Saturation field of competing exchange on a modulated diamond lattice, J = (1, 1, −3, 0.8)

Spins 1/2 sit on an infinite diamond lattice with a periodic pattern of couplings. Its 3D cell has four sites (A, B1, B2, C), and C(0,0,−1) is C shifted by (0,0,−1) cells. Each cell's eight bonds form four symmetry classes:
class 1, J₁ = 1: A–B1, A–B2 (making three-site paths)
class 2, J₂ = 1: B1–C, B2–C(0,0,−1) (making three-site paths)
class 3, J₃ = −3: A–B1(−1,0,0), A–B2(0,−1,0) (making three-site paths)
class 4, J₄ = 0.8: B1–C(0,−1,0), B2–C(−1,0,−1) (making three-site paths)
H = Σ J Sᵢ·Sⱼ − h Σ Sᶻᵢ counts each bond once, with ħ = 1. Bound h*, the least h at which the fully polarized state is a ground state.

Bounds are rounded outwards (lower ones down, upper ones up). Gaps come from the printed bounds.

Let p₁, p₂, p₃, p₄ average the singlet projector Π = 1/4 − S·S by class, and n average ν = 1/2 − Sᶻ. A cell's energy exceeds the polarized state's by −2p₁ − 2p₂ + 6p₃ − 1.6 p₄ + 4hn. Since 0 ≤ Πᵢⱼ ≤ νᵢ + νⱼ, and the antiferromagnetic couplings sum to 2 at A, 2.8 at B1 and 3.6 at C, h* ≤ 3.6.

Give a magnon, or one flipped spin, the amplitudes u = −1, −2, −2, 5 on A, B1, B2, C in every cell. A bond's Π is then (Δu)²/2, and by class Σ(Δu)² is 2 × 1² = 2, 2 × 7² = 98, 2 × 1² = 2 and 2 × 7² = 98. So h* ≥ (2 + 98 − 3 × 2 + 0.8 × 98)/(2 × 34) = 431/170 > 2.535.

This optimized state lies below the polarized one for h under its entry, by interval arithmetic.
state | h* ≥
one magnon, with Bloch phases (0°, 0°, 0°) per cell | 2.537
A search for compact bound states of two, three or four magnons found none that beats one magnon.

Spread the coefficients of −2p₁ − 2p₂ + 6p₃ − 1.6 p₄ + 4hn over a cluster to make an operator W, perhaps with added terms whose weights cancel over equivalent places. If W ≥ 0, then summing its symmetry copies shows that no state lies below the polarized one, so h* ≤ h. Here are five of 36 clusters tried with tuned weights, each the best trade-off of bound and simplicity in its size range, except III, picked as a weaker contrast:
I, a hexagon with one of its twelve neighbours: A, B2, A(0,1,0), B1(−1,1,0), C(−1,0,0), B1(−1,0,0), A(−1,0,0)
II, a hexagon with three of its twelve neighbours: A, B2, A(0,1,0), B1(−1,1,0), C(−1,0,0), B1(−1,0,0), A(−1,0,0), B1, B1(0,1,0)
III, C with its four neighbours and four further sites: C, B1, B2(0,0,1), B1(0,1,0), B2(1,0,1), A, A(0,0,1), A(1,0,0), A(0,1,1)
IV, a hexagon with five of its twelve neighbours and one further site: A, B2, A(0,1,0), B1(−1,1,0), C(−1,0,0), B1(−1,0,0), A(−1,0,0), A(−1,1,0), B1, B1(0,1,0), B2(0,0,1), C
V, C with its four neighbours and eight further sites: C, B1, B2(0,0,1), B1(0,1,0), B2(1,0,1), A, A(0,0,1), A(0,1,0), A(1,0,1), A(1,0,0), A(0,1,1), A(1,1,0), A(1,1,1)
The table has the best h at which a search by Newton's method certified each, to 0.001, with the number of free weights in brackets.
cluster | sites | equal weights | tuned weights | added pair terms | added three-site terms | gap relative to 2.537 | seconds
I | 7 | 3.418 | 2.692 (7) | 2.680 (17) | 2.680 (27) | 5.6% | 1
II | 9 | 3.825 | 2.691 (11) | 2.679 (33) | 2.679 (64) | 5.6% | 5
III | 9 | 3.293 | 2.941 (2) | 2.714 (4) | none free | 7.0% | 2
IV | 12 | 3.182 | 2.590 (19) | 2.539 (67) | not run | 0.079% | 11
V | 13 | 3.097 | 2.941 (6) | 2.538 (28) | not run | 0.039% | 9

At h = 2.7, number the sites of I from 1 to 7 and share out these weights evenly:
Π, class 1, total −2: −2 over 1–2; 0 over 6–7
Π, class 2, total −2: −2 over 5–6
Π, class 3, total 6: 2.04 over 1–6; 1.98 over 2–3; 1.98 over 3–4
Π, class 4, total −1.6: −1.6 over 4–5
ν, A sites, total 2.7: 2.36 over 1; 0.33 over 3; 0.01 over 7
ν, B sites, total 5.4: 1.09 over 2; 1.87 over 4; 2.44 over 6
ν, C sites, total 2.7: 2.7 over 5
With 1 to 6 flipped spins, W's lowest levels are 0.0086, 0.0061, 0.016, 0.47, 2.3, 5.7, and no other sector of flipped spins goes below the least of them. Interval Cholesky factorization proves W ≥ 0.0061 outside the polarized state, where it vanishes, so h* ≤ 2.7. The table's 2.692 comes from a separate certificate at that h, with the weights tuned to seven decimals.

The best upper bound is the table's entry for V with added pair terms, whose certificate isn't printed. So 2.537 ≤ h* ≤ 2.538. The two sides are only 0.001 apart.